Enclosing the natural occupation numbers of triplet MgN⁺

MgN⁺ has a bond of 2.04 Å, with z pointing from Mg to N. Ĥ is the Coulomb Hamiltonian of 6 electrons (12 more are frozen) in 8 orbitals: 5σ² 6σ² 2π² of Hartree–Fock (ROHF) in cc-pVTZ, and the 4 virtual combinations closest to the ANO-RCC-MB space. Its rounded integrals define a finite-basis problem, not the continuum one. Energies are in mEh, with totals counted from E(ROHF) = −253.729 Eh. The spin-averaged Fock levels are 5σ −1121 (88% on N), 6σ −579 (79% on N), 2π −339 (97% on N), 7σ −250 (88% on Mg), 3π −122 (97% on Mg) and 8σ 31 (79% on Mg). Percentages are uncertified weights of orbitals on atoms and, below, of vectors in excitations i → a of the ROHF determinant (only the largest are listed).

ψ is the lowest of 384 ³A₂ states (in C₂v), and n₁ ≥ … ≥ n₈ are the eigenvalues of its spin-summed one-electron density matrix. Given sharp floors L under its energy and β under the next level, bound them from the energies E and occupations of trial states φ: Ritz vectors in the Hartree–Fock determinant's Krylov spaces. Bounds are rounded outwards. Widths are taken from the printed bounds; other table entries, intermediate steps and diagnostics use unrounded values.

As an exception, sums of occupations come from their rounded bounds. The margin (±) from Weyl's inequality is rounded up.

The second ³A₂ level (78% 6σ → 7σ), rounded down, is β = 58. A verified Cholesky factorization of Ĥ − β plus a rank-one term proves that only ψ lies below it (this step needs the whole matrix, and is not timed below). A converged Temple bound gives L ≈ −41.87044. By Eckart, the angle between φ and ψ has sin²θ ≤ (E − L)/(β − L). Half of any orbital's occupation is a probability, sin²α, and no measurement separates two states by more than their angle, so α moves by at most θ. By min–max this holds for each n_k.

Krylov 8 lies 2.1620 above L, so θ ≤ arcsin √(2.1620/99.870) ≈ 0.1477. Its n₅ = 0.1556 has α = 0.2827, so ψ's lies between 2 sin²(0.2827 − θ) and 2 sin²(0.2827 + θ), in [0.036, 0.349]. Its n₂ = 1.8430 has α = 1.2868, so ψ's lies between 2 sin²(1.2868 − θ) and 2 sin²(1.2868 + θ), in [1.649, 1.964]. Weyl's inequality with the trace distance gives only n₅ = 0.1556 ± 0.295, which does not even prove it positive. The last column divides by the uncertified true n₅ = 0.189.
φ | dimension | ms to find φ | E − L | θ ≤ | true θ (uncertified) | n₂ of φ | of ψ | n₅ of φ | of ψ | width/n₅
ROHF | 1 | <0.1 | 41.9 | 0.705 | 0.42 | 2 | [1.161, 2] | 0 | [0, 0.839] | 4.4
Krylov 2 | 2 | 2 | 18.3 | 0.442 | 0.35 | 1.9703 | [1.428, 2] | 0.0308 | [0, 0.576] | 3.0
Krylov 4 | 4 | 3 | 8.74 | 0.301 | 0.27 | 1.9187 | [1.534, 2] | 0.0800 | [0, 0.463] | 2.4
Krylov 6 | 6 | 3 | 5.42 | 0.236 | 0.21 | 1.8846 | [1.577, 2] | 0.1138 | [0, 0.421] | 2.2
Krylov 8 | 8 | 4 | 2.16 | 0.148 | 0.11 | 1.8430 | [1.649, 1.964] | 0.1556 | [0.036, 0.349] | 1.7
Krylov 12 | 12 | 5 | 0.166 | 0.0409 | 0.023 | 1.8156 | [1.765, 1.861] | 0.1811 | [0.137, 0.231] | 0.50
Krylov 16 | 16 | 6 | 0.00732 | 0.00856 | 0.0043 | 1.8087 | [1.798, 1.819] | 0.1880 | [0.178, 0.199] | 0.11
Krylov 24 | 24 | 8 | 4.42×10⁻⁵ | 0.000666 | 0.00042 | 1.8077 | [1.8069, 1.8085] | 0.1890 | [0.1881, 0.1898] | 0.0090

With Krylov 24's θ ≤ 0.000666:
occupation | φ's natural orbital | in φ | α | in ψ
n₁ | 99% 5σ | 1.99224 | 1.50846 | [1.99207, 1.99241]
n₂ | 97% 6σ | 1.80770 | 1.25552 | [1.8069, 1.8085]
n₃, n₄ | 100% 2π | 0.99608 | 0.78344 | [0.9947, 0.9975]
n₅ | 84% 7σ | 0.18895 | 0.31243 | [0.1881, 0.1898]
n₆ | 85% 8σ | 0.00717 | 0.05991 | [0.00701, 0.00733]
n₇, n₈ | 100% 3π | 0.00589 | 0.05429 | [0.00574, 0.00604]

The weak occupations, from n₅ on, add up to [0.2065, 0.2093], while 6 less the others gives [0.2040, 0.2117]. Between 0.02 and 1.98, a common rule for choosing active orbitals, lie n₂ to n₅, and provably no others. Lowering L by 0.1 would widen n₅ to [0.153, 0.228], by 1 to [0.089, 0.321] and by 10 to [0, 0.674].

Varying Mg–N, with new orbitals, Krylov 24 gives:
Mg–N | E − L | β − L | θ ≤ | n₂ of φ | of ψ | n₅ of φ | of ψ
2.04 Å | 4.42×10⁻⁵ | 100 | 0.000666 | 1.8077 (6σ) | [1.8069, 1.8085] | 0.1890 (7σ) | [0.1881, 0.1898]
2.40 Å | 0.000126 | 99 | 0.00113 | 1.6090 (6σ) | [1.6072, 1.6108] | 0.3886 (7σ) | [0.3868, 0.3904]
2.80 Å | 0.000121 | 100 | 0.00110 | 1.4235 (6σ) | [1.4215, 1.4256] | 0.5754 (7σ) | [0.5734, 0.5775]
3.30 Å | 0.000129 | 102 | 0.00113 | 1.2717 (6σ) | [1.2695, 1.2739] | 0.7281 (7σ) | [0.7259, 0.7303]

So n₅ rises at each step from 2.04 Å to 3.30 Å.